A strict-correlation bound on the ground state of four electrons hopping on 9 sites in a row

A finite lattice model has four spin-½ electrons, at most two per site. The sites are at A 0, B 1, C 2, D 3, E 4, F 5, G 6, H 7, J 8. The softened Coulomb pair energy 180/(r + 1) is rounded to w = 90, 60, 45, 36, 30, 26, 23, 20 at distances r = 1, 2, 3, 4, 5, 6, 7, 8. A pair on one site has w = 180. A trap 9r² around E gives the rounded site energies v = A 144, B 81, C 36, D 9, E 0, F 9, G 36, H 81, J 144. With n_i counting the particles on site i, the Hamiltonian is Ĥ = T + Σ v_i n_i + W, where W is the total repulsion and T hops with amplitude −t = −30 along the bonds AB, BC, CD, DE, EF, FG, GH, HJ. E₀ is its lowest eigenvalue.

Bounds are rounded outwards (lower ones down, upper ones up). Gaps come from the printed numbers.

The pair energies are
    A   B   C   D   E   F   G   H   J
A 180  90  60  45  36  30  26  23  20
B     180  90  60  45  36  30  26  23
C         180  90  60  45  36  30  26
D             180  90  60  45  36  30
E                 180  90  60  45  36
F                     180  90  60  45
G                         180  90  60
H                             180  90
J                                 180

Upper bounds. Without hopping, a best configuration (list of occupied sites) is BDEG, with repulsion 60 + 45 + 30 + 90 + 45 + 60 = 330 and site energy 126, so E₀ ≤ 456. A trial vector from diagonalizing 1296 states of least |S_z| gives E₀ ≤ 299.61, with ⟨n⟩ = A 0.06, B 0.43, C 0.59, D 0.66, E 0.52, F 0.66, G 0.59, H 0.43, J 0.06. Gaps are relative to the 156.39 that hopping gains.

Lower bounds. For any potential u, Ĥ = (T + Σ (v_i + u_i) n_i) + (W − Σ u_i n_i). The first part describes free fermions, and is at least the sum of its lowest filled levels, which are rounded down here. The second is classical, and is at least its minimum over the 414 configurations.
1. Take u = 0. The filled levels sum to −2·44.16 − 2·13.73 = −115.78. The classical minimum is 226, at ACFJ (tied with ADGJ). So E₀ ≥ 110.22 (gap 121%).
2. Take u = −v, which leaves bare hopping. The filled levels sum to −2·57.07 − 2·48.55 = −211.24. The classical minimum is 330 + 126 = 456, at BDEG (tied with BDFG, CDFG, CDFH and CEFH). So E₀ ≥ 244.76 (gap 35%).
3. Take the mean field of the trial occupations, Σ_{j≠i} w_ij ⟨n_j⟩ + 90⟨n_i⟩, rounded and shifted: u = (0, 40, 77, 97, 105, 97, 77, 40, 0). The filled levels sum to 2·52.17 + 2·67.75 = 239.84. The classical minimum is 278 − 274 = 4, at BDFH. So E₀ ≥ 243.84 (gap 36%).
4. Maximize over u, which is Kohn–Sham theory with the strictly correlated functional, and round: u = (0, 32, 77, 97, 106, 97, 77, 32, 0). The filled levels sum to 2·51.97 + 2·65.62 = 235.18. The classical minimum is 278 − 260 = 18, at ACEG (tied with BDEG, BDFG, CDFG, CDFH, CEFH and CEGJ). So E₀ ≥ 253.18 (gap 30%).

Before u is rounded, mixtures of the free ground states and of the classical minima share one density, A 0.05, B 0.37, C 0.63, D 0.68, E 0.54, F 0.68, G 0.63, H 0.37, J 0.05 (uncertified). The determinant of the filled levels is itself a trial state, with energy at most 328.7. The gap of 46.43 has two sources: the trial vector lies 17.71 above step 4's sum of levels and 28.72 above its classical minimum. Eight of the vector's likeliest configurations are
configuration | repulsion W | Σu | W − Σu above its minimum | probability
CDFG | 90 + 45 + 36 + 60 + 45 + 90 = 366 | 348 | 0 | 0.075
BDFG | 60 + 36 + 30 + 60 + 45 + 90 = 321 | 303 | 0 | 0.067
CDFH | 90 + 45 + 30 + 60 + 36 + 60 = 321 | 303 | 0 | 0.067
BDFH | 60 + 36 + 26 + 60 + 36 + 60 = 278 | 258 | 2 | 0.056
BDEG | 60 + 45 + 30 + 90 + 45 + 60 = 330 | 312 | 0 | 0.042
CEFH | 60 + 45 + 30 + 90 + 45 + 60 = 330 | 312 | 0 | 0.042
CDEG | 90 + 60 + 36 + 90 + 45 + 60 = 381 | 357 | 6 | 0.036
CEFG | 60 + 45 + 36 + 90 + 60 + 90 = 381 | 357 | 6 | 0.036

Changing the hopping, with u optimized anew and each gap relative to that hopping's gain:
t | E₀ ≥, with u = 0 | E₀ ≥, best u | E₀ ≤ | gap
2 | 242.0 | 442.90 | 450.70 | 147%
5 | 234.1 | 423.07 | 439.62 | 101%
20 | 166.0 | 321.83 | 361.23 | 42%
30 | 110.2 | 253.18 | 299.61 | 30%
50 | −11.3 | 114.75 | 168.83 | 19%
200 | −1023.6 | −935.86 | −868.37 | 5.1%